Consistent marginals for a spin-3/2 Heisenberg strip with one site, two triangles and one square per cell

Each site n ∈ ℤ has a spin Sₙ of length 3/2 (ħ = 1), and

H = Σₙ [Sₙ·Sₙ₊₁ + Sₙ·Sₙ₊₃ + Sₙ·Sₙ₊₄].

Bound the ground-state energy per site, e, by requiring a cluster's density matrix to look translation invariant.

Gaps and percentages come from the printed, rounded numbers, unless stated otherwise.

On S₁…S₅, sharing each term equally among its copies gives

K = (1/4) (S₁·S₂ + S₂·S₃ + S₃·S₄ + S₄·S₅) + (1/2) (S₁·S₄ + S₂·S₅) + S₁·S₅,

whose translates add up to H. The lowest sectors of K begin at −6.066 for total spin ½ (20 multiplets), −5.642 for 3/2 (34) and −4.933 for 5/2 (36). So e ≥ −6.066 (bounds are verified and rounded outwards). Averaged over translations, the true state has the same reduced density matrix (marginal) on S₁…S₄ and S₂…S₅, and minimizing ⟨K⟩ under that condition raises the bound to −4.389. To see what matters, each row below requires one more operator to have the same mean on all its copies in the cluster. Each was picked for its gain and simplicity, from up to 13 tried at that step.

operator | copies' means in the previous optimal density matrix | e ≥ | part of the full gain so far | lost if only this row is dropped (from unrounded values)
Sₙ·Sₙ₊₁ | 0.33, −2.81, −2.81, 0.33 | −4.75001 | 78% | 3%
Sₙ·Sₙ₊₂ | 0.40, 2.25, 0.40 | −4.550 | 90% | 16%
{Sₙ·Sₙ₊₁, Sₙ₊₁·Sₙ₊₂} (anticommutator) | 10.36, 8.39, 10.36 | −4.542 | 91% | 0.6%
{Sₙ₊₁·Sₙ, Sₙ·Sₙ₊₃} (anticommutator) | 2.32, 6.85 | −4.519 | 92% | 2%
(Sₙ·Sₙ₊₁)³ | −19.97, −20.22, −21.42, −18.78 | −4.508 | 93% | 2%
(Sₙ·Sₙ₊₁)² | 7.31, 6.75, 6.72, 7.32 | −4.476 | 95% | 2%

The multipliers of these conditions add terms that cancel between translates. Rounded, they give the certificate

K′ = 0.42 S₁·S₂ + 0.13 S₂·S₃ + 0.15 S₃·S₄ + 0.3 S₄·S₅ + 0.5 S₁·S₄ + 0.5 S₂·S₅ + S₁·S₅ − 0.1 S₁·S₃ + 0.2 S₂·S₄ − 0.1 S₃·S₅ + 0.01 {S₁·S₂, S₂·S₃} − 0.01 {S₃·S₄, S₄·S₅} − 0.02 {S₂·S₁, S₁·S₄} + 0.02 {S₃·S₂, S₂·S₅} + 0.02 (S₁·S₂)³ − 0.02 (S₂·S₃)³ − 0.03 (S₃·S₄)³ + 0.03 (S₄·S₅)³ + 0.04 (S₁·S₂)² − 0.04 (S₂·S₃)² − 0.05 (S₃·S₄)² + 0.05 (S₄·S₅)².

The lowest sectors of K′ begin at −4.541 for total spin ½, −4.5614 for 3/2 and −4.511 for 5/2. So e ≥ −4.562. The last row's −4.476 uses the multipliers before rounding, and the full −4.389 uses all the conditions, in separate certificates.

Matrix-product states of bond dimension χ give e ≤ −2.788 (χ = 2), −3.372 (χ = 4), −3.489 (χ = 8), −3.589 (χ = 16) and −3.628 (χ = 32). The best product state found has −3.074, so the correlation energy is about 0.554. The table's three lower bounds impose no condition, equal means for the terms of H, and equal marginals. The gap from the third to −3.628 is given relative to the correlation energy.

cluster | states | no condition | terms of H | marginals | gap | time
S₁…S₅ | 1024 | −6.066 | −4.75001 | −4.389 | 137% | 0.5 s
S₁…S₆ | 4096 | −5.034 | −4.587 | −4.249 | 112% | 4 s

Hence −4.249 ≤ e ≤ −3.628. The lower bound comes from the marginals on S₁…S₆, by a separate certificate that is not printed. On S₁…S₆, operators outside H close 35% of the gap left at −4.587.

uncertified mean | optimum on 5 spins | on 6 | trial state
Sₙ·Sₙ₊₁ | −2.418 | 0.376 | −2.304
Sₙ·Sₙ₊₃ | 0.307 | −1.680 | −0.164
Sₙ·Sₙ₊₄ | −2.278 | −2.945 | −1.161
Sₙ·Sₙ₊₂ | 0.796 | 0.042 | 1.117
{Sₙ·Sₙ₊₁, Sₙ₊₁·Sₙ₊₂} | 11.061 | 1.050 | 9.556
{Sₙ₊₁·Sₙ, Sₙ·Sₙ₊₃} | −1.116 | −2.279 | 1.436
(Sₙ·Sₙ₊₁)³ | −22.085 | 0.619 | −22.385
(Sₙ·Sₙ₊₁)² | 7.143 | 4.421 | 7.336

The optimum has entropy 2.45 bits on S₁…S₅ but 3.91 on S₁…S₄, a drop that no translation-invariant state can have. On S₁…S₆ the drop is 2.0 bits.